Is there a gap in a qutrit chain with the moves 02 ↔ 20 and 11 ↔ 21 ↔ 22?

Each site of an infinite chain has the states |0⟩, |1⟩, |2⟩, and H = Σhᵢ, where hᵢ acts on 2 consecutive sites as P₁ + P₂ + P₃, with orthogonal projectors on
P₁: 3|02⟩ − 2|20⟩
P₂: 3|11⟩ − |21⟩ − |22⟩
P₃: the span of |10⟩, |12⟩
Bound Δ, the infimum of the positive spectrum over all finite defects and domain walls between zero-energy states.

All bounds are rounded outwards (lower ones down, upper ones up). The percentage width comes from the printed bounds, as does the percentage after “at least”, which is rounded down.

The moves conserve the count N(1) + N(2). Up to period 3, the repeating pattern on which no term acts is 0.

Upper bounds. H maps a finite defect in such patterns only to other shapes and positions of it, and any positive level among these is at least Δ (z is the Bloch phase per step, tried at ±1). A search of hundreds of defects for low levels gave these examples:
- …000 1 000… cannot move. On it H = 1.
- …000 2 000… only hops, in steps of 1. On it 13H = 13 − 6z − 6z⁻¹. At z = 1 this is 1/13.

On 3 sites, h₁+h₂ splits the strings on which it acts into connected classes:
002 020 200: [[9,−6,0], [−6,13,−6], [0,−6,4]]/13, eigenvalues 0, 7/13, 19/13
010 (and 3 more with this spectrum): 1
011 021 022 110 201 202 210 220: [[117,−39,−39,0,0,0,0,0], [−39,112,13,0,−66,0,0,0], [−39,13,112,0,0,−66,0,0], [0,0,0,260,0,0,−39,−39], [0,−66,0,0,44,0,0,0], [0,0,−66,0,0,143,0,−66], [0,0,0,−39,0,0,156,13], [0,0,0,−39,0,−66,13,57]]/143, eigenvalues 0, 0.0274, 0.466, 0.787, 1, …
102 120: [[22,−6], [−6,17]]/13, eigenvalues 1, 2
111 112 121 122 211 212 221 222: [[18,0,−3,−3,−3,0,−3,0], [0,20,0,0,0,−3,0,−3], [−3,0,12,1,0,0,0,0], [−3,0,1,12,0,0,0,0], [−3,0,0,0,10,0,−2,−3], [0,−3,0,0,0,12,0,1], [−3,0,0,0,−2,0,2,1], [0,−3,0,0,−3,1,1,2]]/11, eigenvalues 0.0396, 0.0659, 0.918, 1 (×2), …

A short certificate, checked exactly, is M = 0.6{h₁,h₂} + 0.3{h₂,h₃} + 0.1{h₃,h₄} + 0.6{h₁,h₃} + 0.4{h₂,h₄} + {h₁,h₄} + ΣᵢΣ_P aᵢ(P) Pᵢ ≥ 0, where h = ΣP:
projector | a₁, a₂, a₃, a₄ | 1 − Σa
P₁ | 0.28, 0.43, 0.18, 0.04 | 0.07
P₂ | 0.75, 0.1, 0.02, 0.06 | 0.07
P₃ | 0.01, 0.65, 0.25, 0.02 | 0.07
The anticommutators have total weight 1 at each distance up to 3, as in H², and farther terms commute and have products ≥ 0. So the translates of M add up to at most H² − 0.07H, and Δ ≥ 0.07.

Lower bounds. Let εₘ be the least nonzero level of m consecutive terms with open ends. Terms more than 1 apart commute, so their products are ≥ 0, and ‖h‖ ≤ 1. Squaring the block and adding its translates, as Knabe did, then gives Δ ≥ (mεₘ − 1)/(m − 1), which no length below makes positive. More flexibly, a semidefinite program makes Σᵢⱼhᵢhⱼ/(m − |i − j|) − γΣhᵢ/m + Y⊗1 − 1⊗Y ≥ 0 on the block, where Y acts on the excited states of m − 1 terms, within each class of strings that they connect. Over all translates Y cancels and only distant products are missing, so H² ≥ γH and Δ ≥ γ.
m | largest matrix | εₘ ≥ | in the class of | unknowns in Y | γ | seconds
2 | 8 | 0.0273 | 011 | 4 | fails (≈ −0.89) | 0.02
3 | 31 | 0.0277 | 0011 | 74 | 0.0769230 | 0.06
4 | 80 | 0.0265 | 00011 | – | not run | 0.02
5 | 239 | 0.0256 | 000011 | – | not run | 0.09

What mattered at m = 3. Each version of that inequality is limited by a worst block state (uncertified), whose products at distance 0, 1, … add up to about the best γ, in units of its energy. With Y = 0 it has 41, 50, 9% of its energy on successive terms, whereas Y forces equal shares.
version | % of its energy in the leading parts of h | products by distance | γ
Y = 0 | P₂: 50, P₃: 47, P₁: 3 | 1.000, −1.459, 0.004 | none
no products beyond distance 1 | P₁: 100 | 1.0000, −0.9231 | 0.0769230
full | P₁: 100 | 1.0000, −0.9231, ≈0 | 0.0769230

So 0.0769230 ≤ Δ ≤ 1/13, a width of under 0.001% of the upper bound. The level ε₅ ≤ 0.0257, with 38, 47, 11, 3, 1% of its energy on successive terms, lies at least 66% below Δ: the ends put it inside the bulk gap.